A two-dimensional donor with Rashba and Dresselhaus couplings, in a Zeeman field

In effective atomic units, H = ½p² + 1.25σ_xp_y − 0.75σ_yp_x − ½σ_z − 1/r, with Pauli matrices σ. The Rashba and Dresselhaus constants are 1 and 0.25, with x along [110]. Enclose E, the lowest level with J_z = L_z + σ_z/2 ≡ 1/2 mod 2, in the 2D continuum.

Bounds, including intermediate ones, are rounded outwards (lower ones down, upper ones up), and each ε up to which W ≥ 0 is proved is rounded down. Gaps and percentages come from the printed numbers.

Without the attraction, H₀ has the lowest band ½p² − √((1.25p_y)² + (0.75p_x)² + 0.5²). At its minimum the spin makes an angle with the field whose cosine is 0.32, and the energy is E₀ = −1.25²/2 − 0.5²/3.125 = −0.86125.

Absorbing the coupling into a matrix gauge field costs at most (0.5625 + 1.5625)/2, so the diamagnetic inequality gives E ≥ −2 − 1.0625 − 0.5 = −3.5625. Giving 0.305p² to the attraction puts its lowest level in this sector, n = 1/2, at −2/0.61. Then the band of H₀ − 0.305p² starts at −1.25²/0.78 − 0.39·0.5²/3.125 ≥ −2.035. Together, E ≥ −5.314. From above, the trial function e^(−λr) with n, m, spin = 1/2, 0, ↑ has ⟨H⟩ = 0.5λ² − 2λ − 0.5, and λ = 2 gives E ≤ −2.5.

To prove E ≥ ε, show that H − ε has no negative eigenvalue. For a share t of the kinetic energy, write H − ε = [t(p² + λ²)/2 − 1/r] + W. The bracket is diagonal in the Sturmians, which are Coulomb functions with the common exponent λ and ⟨1/r⟩ = 1. Its entries are tλn − 1, with n = radial nodes + |m| + ½, so only the first few are negative. If W ≥ 0, then W ≥ WP(PWP)⁻¹PW for any projector P (Aronszajn), and with P on a few Sturmians that leaves a finite matrix. For one function φ, with w = ⟨s, Wφ⟩ on each Sturmian s, the determinant changes sign, so that one negative eigenvalue is lifted, if ⟨φ, Wφ⟩ + Σw²/(tλn − 1) < 0. Sturmians left out of a table have w = 0.

Take t = 0.57, λ = 2.5 and ε = −3.64. Then the band of H₀ − 0.285p² starts at −1.25²/0.86 − 0.43·0.5²/3.125 ≥ −1.85127. That is at least ε + tλ²/2 = −1.85875, so W ≥ 0. For the single Sturmian φ with n, m, spin = 1/2, 0, ↑,
  Wφ = [0.5375/r + 0.515 + 1.25σ_xp_y − 0.75σ_yp_x − ½σ_z]φ.
The table has each operator's element between s and φ at λ = 1. By scaling, w is their sum with the weights 0.515/2.5 = 0.206, 1.25, −0.75 and −0.5/2.5 = −0.2, plus 0.5375 for s = φ.
s (n, m, spin) | overlap | σ_xp_y | σ_yp_x | σ_z | w | tλn − 1 | w²/(tλn − 1)
1/2, 0, ↑ | 1/2 | 0 | 0 | 1/2 | 0.5405 | −0.2875 | −1.016
3/2, 0, ↑ | −1/2 | 0 | 0 | −1/2 | −0.003000 | 1.1375 | 7.9e-6
3/2, 1, ↓ | 0 | √2/4 | −√2/4 | 0 | 0.7071 | 1.1375 | 0.4396
3/2, −1, ↓ | 0 | −√2/4 | −√2/4 | 0 | −0.1768 | 1.1375 | 0.02748
The last column and ⟨φ, Wφ⟩ = 0.5405 add up to −0.0084 < 0. That lifts the bracket's only negative entry, so E ≥ −3.64.

A mixture φ = Σ c·s does better, at t = 0.42, λ = 3 and ε = −3.33. Then the band of H₀ − 0.21p² starts at −1.25²/1.16 − 0.58·0.5²/3.125 ≥ −1.39339. That covers ε + tλ²/2 = −1.44. With ⟨X⟩ for ⟨s, Xφ⟩ at λ = 3,
  w = ⟨s, Wφ⟩ = 1.74·n·c − 1.17⟨1⟩ + 1.25⟨σ_xp_y⟩ − 0.75⟨σ_yp_x⟩ − 0.5⟨σ_z⟩.
s (n, m, spin) | c | ⟨1⟩ | ⟨σ_xp_y⟩ | ⟨σ_yp_x⟩ | ⟨σ_z⟩ | w | tλn − 1 | w²/(tλn − 1)
1/2, 0, ↑ | 20 | 3.6667 | −1.7678 | 1.0607 | 3.6667 | 8.271 | −0.37 | −184.9
3/2, 0, ↑ | −2 | −4.333 | 0 | 0 | −4.333 | 2.016 | 0.89 | 4.567
3/2, 1, ↓ | −4 | −2.000 | 7.071 | −7.071 | 2.000 | 5.042 | 0.89 | 28.56
3/2, −1, ↓ | 1 | 0.5000 | −7.071 | −7.071 | −0.5000 | −1.261 | 0.89 | 1.787
5/2, 0, ↑ | 0 | 0.6667 | 1.768 | −1.061 | 0.6667 | 1.892 | 2.15 | 1.665
5/2, 1, ↓ | 0 | 1.155 | −1.225 | 1.225 | −1.155 | −3.224 | 2.15 | 4.835
5/2, −1, ↓ | 0 | −0.28868 | 1.2247 | 1.2247 | 0.28868 | 0.8058 | 2.15 | 0.30
5/2, 2, ↑ | 0 | 0 | −3.464 | −3.464 | 0 | −1.732 | 2.15 | 1.4
5/2, −2, ↑ | 0 | 0 | −0.8660 | 0.8660 | 0 | −1.732 | 2.15 | 1.4
Here Σ cw = 140.0 and the last column sums to −140.4. Their total is negative, so E ≥ −3.33.

Now P takes all Sturmians with n ≤ N. The upper bound is Rayleigh–Ritz's in the same shells, with its own λ, and both are checked in interval arithmetic.
N | functions | λ | t | lower | upper | gap/binding | seconds, given λ
1/2 | 1 | 2.7 | 0.53 | −3.64 | −2.50 | 0.47 | 0.009
3/2 | 4 | 2.6 | 0.5 | −3.308 | −3.240 | 0.028 | 0.009
5/2 | 9 | 2.6 | 0.499 | −3.2890 | −3.2816 | 0.0031 | 0.01
9/2 | 25 | 2.6 | 0.499 | −3.2869323 | −3.286892 | 1.7e-5 | 0.01
13/2 | 49 | 2.6 | 0.49 | −3.28692254 | −3.28692233 | 8.7e-8 | 0.01
The binding energy obeys 2.42567233 ≤ E₀ − E ≤ 2.42567254, and relative gaps use its lower end. The earlier lower bounds fall short of the best upper one by 11% (diamagnetic inequality), 84% (shared kinetic energy), 15% (one-function projection) and 1.8% (mixture).

Perturbation theory from −2 adds −0.5 at first order, and −1.0625 (|m| = 1) at second order. Its total, −3.563, is below the best lower bound by 11% of the binding energy.

Keeping only the lowest angular momenta, at N = 9/2 and the same λ, with t searched afresh:
max abs(m) | its weight in ψ at N = 13/2 (uncertified) | lower | upper
0 | 0.8466 | −3.60 | −2.49
1 | 0.1472 | −3.2961 | −3.264
2 | 0.0057 | −3.28768 | −3.2847
3 | 4.3e-4 | −3.286950 | −3.286835

At N = 9/2 and λ = 2.6, a small t leaves more Sturmians with tλn < 1, and a large t makes W ≥ 0 fail sooner:
t | 1/(tλ) | W ≥ 0 is proved up to ε = | lower
0.05 | 7.69 | −1.068 | none found
0.1 | 3.85 | −1.279 | −3.28765
0.3 | 1.28 | −2.187 | −3.286982
0.499 | 0.771 | −3.2861 | −3.2869323
0.74 | 0.520 | −5.527 | −5.53

The best Ritz function's moments (uncertified), with the first trial's in brackets, are ⟨1/r⟩ ≈ 4.29 (4.00), ⟨r⟩ ≈ 0.452 (0.500), ⟨σ_xp_y⟩ ≈ −0.985 (0), ⟨σ_yp_x⟩ ≈ 0.459 (0) and ⟨σ_z⟩ ≈ 0.705 (1.00).

Other levels, bounded the same way:
sector | level | lower | upper | level − E ≥ | ≤
J_z ≡ −1/2 mod 2 | 1 | −2.7156 | −2.7153 | 0.5713 | 0.5717

Varying a factor on the coupling:
factor | E₀ | binding at least | at most
0.3 | −0.5 | 2.0705 | 2.0706
0.7 | −0.5461 | 2.3389 | 2.3390
1 | −0.86125 | 2.4256 | 2.4257
1.4 | −2465/1568 | 2.4705 | 2.4706